Delsarte–Yudin and Cohn–Woo three-point bounds for 8 axes on ℝP³ with the Yukawa repulsion exp(−1.5r)/r

N = 8 undirected axes in ℝ⁴ act as classical particles. Two at an angle θ have the distance r = sin θ. (As unit quaternions they are orientations of a rigid body, and θ is half the rotation angle.) The energy E sums exp(−1.5r)/r over all 28 pairs, and E₀ is its minimum.

Bounds are rounded outwards (lower ones down, upper ones up). The percentages that pairs and triples leave or close come from the printed bounds.

Write exp(−1.5r)/r as f(t), with t = cos²θ. The zonal polynomials of ℝP³ are P₁ = (4t − 1)/3, P₂ = (16t² − 12t + 1)/5, P₃ = (64t³ − 80t² + 24t − 1)/7, P₄ = (256t⁴ − 448t³ + 240t² − 40t + 1)/9, … By the addition theorem, each structure factor S_k = 1 + (1/4) Σ_pairs P_k(t) is a sum of squares. For h = Σ c_k P_k,
E = 32 c₀ − 4 h(1) + Σ_pairs (f − h) + 4 Σ_(k≥1) c_k S_k,
so E₀ ≥ 32 c₀ − 4 h(1) if h ≤ f and c₁, c₂, … ≥ 0.

Where should h touch f? The uniform moments are ⟨t^j⟩ = 1/4, 1/8, … If S₁ to S_m vanished, a particle's 7 partners would have Σ t^j = 8⟨t^j⟩ − 1 = 1, 0, … up to j = m. Rule m, the Gauss or Radau quadrature for these sums, puts w partners at each root t of a polynomial. As f's derivatives are nonnegative, its Hermite interpolant there is an h ≤ f. Each has c_k ≥ 0, and proves E₀ ≥ 4 Σ w f. The last column is the rule's own 1 + Σ w P_(m+1)(t), which no real configuration can make negative. All entries are calculated from the unrounded t and w.
m | polynomial | t (w) | f(t) | lower bound | S_(m+1)
1 | 7t − 1 | 1/7 (7) | 0.2694 | 7.5424 | 0.46
At m = 2, the rule has a root outside (0, 1). Rule 1 has S₃ = 2.0, S₄ = 0.21, S₅ = 1.3, S₆ = 1.2, S₇ = 0.55, and nothing negative up to k = 12, so by duality those degrees add nothing.

The tangent at t = 0.15 is, to 5 decimals,
h = 0.27208 + 0.38138(t − 0.15)
= 0.21487 + 0.38138t
= 0.31021 + 0.28603 P₁.
Here f − h = (t − 0.15)² f⁽²⁾(ξ)/2 ≥ 0, h(1) = 0.5962 and E₀ ≥ 7.541.

Rule 1 needs equiangular axes with Σ_z (x·z)(z·y) = 2 x·y. Among the 6 triangles on a pair, positive minus negative products of cosines would number 0/√t = 0, so 3 would be positive. About one particle, each of its partners would see others at azimuthal cosines 0.274 (×3), −0.608 (×3), so (from the unrounded values) their structure factors on S² would start 0, 0, 0.97, 0.11, 2.55, 1.69, −0.73, first negative at k = 7.

For three distinct particles x, y, z let u = x·y, v = x·z, p = y·z − uv and q = (1 − u²)(1 − v²). The zonal polynomials of the azimuths about x become Q₀ = 1, Q₁ = p, Q₂ = (3p² − q)/2, Q₃ = (5p³ − 3pq)/2, Q₄ = (35p⁴ − 30p²q + 3q²)/8, Q₅ = (63p⁵ − 70p³q + 15pq²)/8, … Averaged over triples, for i, j of the parity of k, M_k[i, j] = 6⟨u^i v^j Q_k⟩ + ⟨u^(i+j) (1 − u²)^k⟩ is positive semidefinite, by the same addition theorem, and the Gram determinant requires q ≥ p². A semidefinite program adds this up to total degree D, and interval arithmetic verifies its bound.
D | moments | nearest shells t (w) with w > 0.06, uncertified | lower bound | seconds
8 | 14 | 0.14 (7) | no gain | 0.3
12 | 33 | 0.14 (7) | no gain | 0.2
16 | 63 | 0.0003 (0.4), 0.04 (0.4), 0.16 (6.1) | 7.5654 | 3.1
20 | 107 | 0.02 (0.8), 0.14 (1.9), 0.17 (4.3) | 7.5658 | 7.1

The best of 1000 numerical descents has, numerically, 2 kinds of site (4 + 4). Its pairs lie at t = 0.067 (×6), 0.120 (×6), 0.157 (×12), 0.261 (×4), where f = 0.2431, 0.2612, 0.2747, 0.3203 (at the unrounded t). Its verified energy gives 7.5658 ≤ E₀ ≤ 7.6023. Random positions average 11.693, so the correlation energy (the amount that the upper bound saves) is 4.091. Pairs alone leave 1.5% of the correlation energy. Triples close 0% of that at D = 8, 0% at D = 12, 38.4% at D = 16 and 39.1% at D = 20, leaving 0.89%.

At D = 16 the gain over pairs (uncertified) falls to 57% without M₁ and 75% without M₂. It stays above 95% without any one of q ≥ p², M₀, M₃, M₄ and M₅. These tests don't cover the other constraints. At D = 20, S₁ to S₃ are 0, 0.51, 1.9 in the relaxed optimum (where 0 means under 10⁻⁴) and 0.016, 0.52, 1.8 in the trial. On the trial, the certificate's slack comes from M₂ (36%), penalized triangles (24%), M₁ (24%), M₃ (8%), M₇ (8%) and smaller terms (under 1%). No pair's slack can exceed the gap, so interval bounds on it show that a ground state has every r in [0.27, 0.41] or [0.48, 1].